Building a superpotential for a double Gaussian well, one function at a time

In the continuum in three dimensions, H = −∇² + V(r) (ħ = 1, mass ½), with V(r) = −15e^(−r²) − 30e^(−4r²). Bound the lowest level E with ℓ = 0 and with ℓ = 1 by factorizing H. Errors are relative to the binding energy.

Bounds are rounded outwards (lower ones down, upper ones up). Errors come from the printed numbers, unless stated otherwise.

For ℓ = 0 and any φ(r), let A = d/dr − 1/r + φ. On reduced radial functions H = A†A + L, where L = V + φ′ + 2φ/r − φ², so E ≥ inf L (Barta), as A†A ≥ 0. If the solution of Au = 0 has a finite norm and energy, it gives the upper bound ⟨L⟩. Maximizing inf L is a convex problem. Of 27 candidate terms, each step adds the one that does best and can be rounded and proved in interval arithmetic, with near ties going to the shorter formula. A few of the others, picked by rank, are compared with it, using unrounded and uncertified optima. The tables give each step's bounds, L at a few radii, and the time to round and prove the lower bound. Errors are measured from the middle of the node count's interval.

1. Alone, r e^(−r²) leaves an error of 2.3%. Using r/(1 + r²) instead would make it 1.2 times as large, and using r e^(−r) instead would make it 2.0 times as large. With φ = 9.12r e^(−r²), L = 12.36e^(−r²) − 18.24r²e^(−r²) − 83.1744r²e^(−2r²) − 30e^(−4r²) ≥ −17.65, tightest at r ≈ 0 and 0.58.
2. Adding r/(1 + r²) removes 32% of the error. That gain would be 89% as large with r/√(0.25 + r²), 52% with 1/(1 + r) and 39% with 1/r. With φ = 4r e^(−r²) + 5.17r/(1 + r²), L = 15.51/(1 + r²) − 37.0689r²/(1 + r²)² − 3e^(−r²) − 8r²e^(−r²) − 41.36r²e^(−r²)/(1 + r²) − 16r²e^(−2r²) − 30e^(−4r²) ≥ −17.52, tightest at r ≈ 0.68. Here u = r (1 + r²)^(−2.585) exp(2e^(−r²)).
3. Adding r/√(1 + r²) removes 87% of the error. That gain would be 98% as large with r e^(−4r²), 56% with 1/(1 + r) and 36% with 1/r. With φ = −2r e^(−r²) + 13.5r/(1 + r²) − 2.215r/√(1 + r²), L = −6.645/√(1 + r²) + 40.5/(1 + r²) − 4.906225r²/(1 + r²) + 62.02r²/(1 + r²)^(3/2) − 209.25r²/(1 + r²)² − 21e^(−r²) + 4r²e^(−r²) − 8.86r²e^(−r²)/√(1 + r²) + 54r²e^(−r²)/(1 + r²) − 4r²e^(−2r²) − 30e^(−4r²) ≥ −17.283, tightest at r ≈ 0.35 and 0.76.
4. Adding r/√(0.25 + r²) removes 57% of the error. That gain would be 97% as large with r/(0.25 + r²). With φ = −4r e^(−r²) + 18r/(1 + r²) − 3.525r/√(1 + r²) − 0.6146r/√(0.25 + r²), φ′ = (8r² − 4)e^(−r²) − 18(1 + r)(r − 1)/(1 + r²)² − 3.525/(1 + r²)^(3/2) − 1.2292/(1 + 4r²)^(3/2) and L ≥ −17.263, tightest at r ≈ 0, 0.37 and 0.78.

A validated node count gives −17.2480 < E < −17.2479.
step | lower | error | upper | error | L(0.07) | L(0.23) | L(0.4) | L(0.64) | L(1) | time
1 | −17.65 | 2.3% | u ∉ L² | – | −17.61 | −17.43 | −17.44 | −17.60 | −13.97 | 10 ms
2 | −17.52 | 1.6% | −17.220 | 0.16% | −17.47 | −17.30 | −17.22 | −17.50 | −15.88 | 30 ms
3 | −17.283 | 0.20% | u ∉ L² | – | −17.160 | −17.252 | −17.279 | −17.264 | −17.004 | 60 ms
4 | −17.263 | 0.087% | u ∉ L² | – | −17.260 | −17.255 | −17.262 | −17.251 | −17.106 | 0.1 s

Refitting without one term multiplies the final unrounded error by 3.2 (r e^(−r²)), 6.1 (r/(1 + r²)), 4.4 (r/√(1 + r²)) and 2.3 (r/√(0.25 + r²)). At step 3 the dual optimum (uncertified), the lowest-energy distribution that these terms can't rule out, puts probabilities 0.73 and 0.27 at r ≈ 0.322 and 0.750. Its ⟨r⟩ ≈ 0.438 and ⟨V⟩ ≈ −27.5 compare with the true 0.431 and −27.5.

For ℓ = 1, L = V + φ′ + 4φ/r − φ².

1. Alone, r e^(−r) leaves an error of 14%. Using r e^(−r²) instead would make it 2.2 times as large, and using r/(1 + r²) instead would make it 2.6 times as large. With φ = 9.9r e^(−r), L = 49.5e^(−r) − 9.9r e^(−r) − 98.01r²e^(−2r) − 15e^(−r²) − 30e^(−4r²) ≥ −5.18, tightest at r ≈ 0.36 and 1.3.
2. Adding r e^(−0.25r²) removes 51% of the error. That gain would be 94% as large with r/(4 + r²). With φ = 12r e^(−r) − 1.15r e^(−0.25r²), L = 60e^(−r) − 12r e^(−r) − 5.75e^(−0.25r²) + 0.575r²e^(−0.25r²) − 144r²e^(−2r) + 27.6r²e^(−r(1 + 0.25r)) − 1.3225r²e^(−0.5r²) − 15e^(−r²) − 30e^(−4r²) ≥ −4.86, tightest at r ≈ 0.47 and 1.1.
3. Adding r/(0.04 + r²) removes 30% of the error. That gain would be 80% as large with r e^(−5r). With φ = 14r e^(−r) − 2.07r e^(−0.25r²) − 0.13r/(0.04 + r²), φ′ = 14(1 − r)e^(−r) + 1.035(r² − 2)e^(−0.25r²) + 3.25(1 + 5r)(5r − 1)/(1 + 25r²)² and L ≥ −4.77, tightest at r ≈ 0.47 and 0.96.

A validated node count gives −4.556 < E < −4.555.
step | lower | error | upper | error | L(0.2) | L(0.44) | L(0.69) | L(1.1) | L(2) | time
1 | −5.18 | 14% | u ∉ L² | – | −3.70 | −4.99 | −4.12 | −5.00 | −3.44 | 10 ms
2 | −4.86 | 6.7% | u ∉ L² | – | −1.51 | −4.84 | −4.60 | −4.83 | −2.44 | 30 ms
3 | −4.77 | 4.7% | u ∉ L² | – | −4.09 | −4.75 | −4.65 | −4.66 | −1.82 | 60 ms

At step 3 the dual optimum (uncertified), the lowest-energy distribution that these terms can't rule out, puts probabilities 0.007, 0.429 and 0.564 at r ≈ 0.0855, 0.447 and 0.980. Its ⟨r⟩ ≈ 0.745 and ⟨V⟩ ≈ −15.0 compare with the true 0.744 and −15.2.